LiBe⁶⁺ at a bond length of 5, 4fσ state: a lower bound for an excited state, by cutting at its nodes

An electron moves around two fixed nuclei on the z axis: A, of charge 4, at z = −2.5, and B, of charge 3, at z = 2.5. Its distances are a from A and b from B. In atomic units, without the constant Coulomb energy between A and B,
  H = −∇²/2 + V, with V = −4/a − 3/b.
Use the prolate spheroidal coordinates λ = (a + b)/5 and μ = (a − b)/5, and let p = λ² − μ², so that λ ≥ 1, −1 ≤ μ ≤ 1 and V = 2μ/(5p) − 14λ/(5p). The eigenfunctions with angular momentum 0 about the axis can be taken to be a function of λ times a function of μ. E is the energy of the one with no nodes in λ and three nodes in μ, named here by its united-atom limit. Numerically, E ≈ −2.12336 (computed). The task is to prove E ≥ −2.13 without a basis set.

On functions of λ and μ, 12.5p(H + 2.13) acts as the sum of
  L = −(λ² − 1)∂²/∂λ² − 2λ∂/∂λ + 26.625λ² − 35λ and
  M = −(1 − μ²)∂²/∂μ² + 2μ∂/∂μ + 5μ − 26.625μ².
Let F be L's eigenvalue with no nodes, and G be M's with three nodes. If −2.13 is replaced by a higher energy, F + G falls, because p > 0, and it vanishes at E. So the claim is that F + G ≥ 0. Numerically F ≈ −0.7647 and G ≈ 0.8393, so the two lower bounds can afford to lose 0.0746 between them.

To bound an eigenvalue with n nodes, cut the range at any n points. Vanishing there is n conditions, so by the min–max principle the eigenvalue is at least the lowest of the pieces' own lowest eigenvalues, for functions that vanish at the cuts. Nothing is lost if the cuts are at the true nodes. By Barta's inequality, a piece's lowest eigenvalue is at least the infimum of w = Lφ/φ, or Mφ/φ, for any smooth φ that is positive inside it. Take φ to be exp(−S) times a factor that vanishes at the cuts, with separate coefficients in S on each piece. Each round works on one variable, and first tries moving its cuts, if any are free to move. If there are none, or that wins back too little of the loss, it adds a term instead. The terms to try are drawn at random from a short list, with some constants sized from the computed mean of λ. They are judged by the total over the pieces, since moving the cuts can share out a gain. Optimized values are only computed. The losses come from the printed numbers, as does the final percentage, which is rounded up.

λ needs no cut.
On λ ≥ 1, with φ = exp(−αλ),
  w = −α²(λ² − 1) + (2α − 35)λ + 26.625λ².
The best choice is α ≈ 3.824, for which inf w ≈ −0.960.

First cut μ at the nodes of the united atom's spherical harmonic, μ = −0.77, 0 and 0.77.
On −1 ≤ μ ≤ −0.77, with φ = (−0.77 − μ) exp(−αμ),
  w = −α²(1 − μ²) + (5 − 2α)μ − 26.625μ² − 2α(1 − μ²)/(−0.77 − μ) − 2μ/(−0.77 − μ).
The best choice is α ≈ 1.89, for which inf w ≈ −19.1.
On −0.77 ≤ μ ≤ 0, with φ = −μ(0.77 + μ) exp(−αμ),
  w = −α²(1 − μ²) + (5 − 2α)μ − 26.625μ² + (−2 + 1.54μ + 6μ²)/(μ(0.77 + μ)) − 2α(1 − μ²)(−0.77 − 2μ)/(μ(0.77 + μ)).
The best choice is α ≈ 1.298, for which inf w ≈ 2.3.
On 0 ≤ μ ≤ 0.77, with φ = μ(0.77 − μ) exp(−αμ),
  w = −α²(1 − μ²) + (5 − 2α)μ − 26.625μ² − (−2 − 1.54μ + 6μ²)/(μ(0.77 − μ)) + 2α(1 − μ²)(0.77 − 2μ)/(μ(0.77 − μ)).
The best choice is α ≈ −1.28, for which inf w ≈ 8.3.
On 0.77 ≤ μ ≤ 1, with φ = (μ − 0.77) exp(−αμ),
  w = −α²(1 − μ²) + (5 − 2α)μ − 26.625μ² + 2α(1 − μ²)/(μ − 0.77) + 2μ/(μ − 0.77).
The best choice is α ≈ −1.89, for which inf w ≈ −9.1.

Round 1. The bounds lose 0.20 on F and 20 on G, so work on G. An attempt to move the cuts stalls far from equal bounds. The piece whose bound is furthest below its own computed level is −0.77 ≤ μ ≤ 0, where the best S is about 1.29μ, for which w is 9, 3, 5, 7 and 7 at μ = −0.73, −0.56, −0.39, −0.22 and −0.12. Try another term in S:
  term | inf w on each piece
  1/(2 − μ) | −17.1, 3.7, 8.4, −7.7
  ln(2 + μ) | −17.2, 3.3, 8.5, −7.6
  μ² | −17.2, 3.5, 8.5, −7.6
Keep 1/(2 − μ), which has the highest total, so that S = αμ + β/(2 − μ).

Round 2. The bounds lose 0.20 on F and 18 on G, so work on G. The lowest piece is −1 ≤ μ ≤ −0.77. A piece's level rises as it shrinks, so adjust the cuts numerically, towards equal bounds. Rounded, the new cuts are at μ = −0.9073, −0.3651 and 0.862, and inf w on the pieces is −0.09, −0.09, −0.09 and −0.09.

Round 3. The bounds lose 0.20 on F and 0.93 on G, so work on G. An attempt to move the cuts gains little. The piece whose bound is furthest below its own computed level is −0.3651 ≤ μ ≤ 0.862, where the best S is about 0.727μ − 5.9/(2 − μ), for which w is −0.04, 1.96, 1.97, 0.17 and 8.39 at μ = −0.3, 0, 0.2, 0.5 and 0.8. Try another term in S:
  term | inf w on each piece
  ln(2 + μ) | −0.09, −0.09, 0.96, −0.08
  μ⁴ | −0.09, −0.09, 1.13, −0.08
  μ³ | −0.09, −0.09, 0.42, −0.08
Keep μ⁴, which has the highest total, so that S = αμ + β/(2 − μ) + γμ⁴.

Round 4. The bounds lose 0.20 on F and 0.93 on G, so work on G. The lowest piece is −0.9073 ≤ μ ≤ −0.3651. A piece's level rises as it shrinks, so adjust the cuts numerically, towards equal bounds. Rounded, the new cuts are at μ = −0.90996, −0.4006 and 0.86791, and inf w on the pieces is 0.800, 0.802, 0.801 and 0.802.

Round 5. The bounds lose 0.20 on F and 0.039 on G, so work on F. The best S is about 3.82λ, for which w is −0.80, −0.96, −0.19, 8.00 and 50.25 at λ = 1.02, 1.14, 1.39, 2 and 3.2. Try another term in S:
  term | inf w
  λ² | not tried, as it would send w to −∞ for large λ
  1/(2 + λ) | −0.7685
  ln(2 + λ) | −0.8394
  ln(λ) | −0.7787
  λ³ | not tried, as it would send w to −∞ for large λ
Keep 1/(2 + λ), so that S = αλ + β/(2 + λ).

The bounds are now about −0.7685 and 0.8003, whose sum is safely positive. So it is enough to prove F ≥ −0.78 and G ≥ 0.78. On each piece, try subsets of the terms, and keep the fewest that leave room for rounding. Round their coefficients one at a time, optimizing the rest again. With these rounded coefficients, each piece's inequality is one for a polynomial on an interval, and is proved by Bernstein subdivision:
  λ ≥ 1: φ = exp(−S) with S = 4.92λ + 10/(2 + λ) gives w ≥ −0.78
  −1 ≤ μ ≤ −0.90996: φ = (−0.90996 − μ) exp(−S) with S = 41.6/(2 − μ) − 0.12μ⁴ gives w ≥ 0.78
  −0.90996 ≤ μ ≤ −0.4006: φ = (0.90996 + μ)(−0.4006 − μ) exp(−S) with S = 5.257μ − 16.3/(2 − μ) gives w ≥ 0.78
  −0.4006 ≤ μ ≤ 0.86791: φ = (0.4006 + μ)(0.86791 − μ) exp(−S) with S = 1.593μ − 9.32/(2 − μ) + 1.06μ⁴ gives w ≥ 0.78
  0.86791 ≤ μ ≤ 1: φ = (μ − 0.86791) exp(−S) with S = −3.28μ − 0.09μ⁴ gives w ≥ 0.78
Hence F + G ≥ 0, and E ≥ −2.13, which is within 0.32% of the computed E.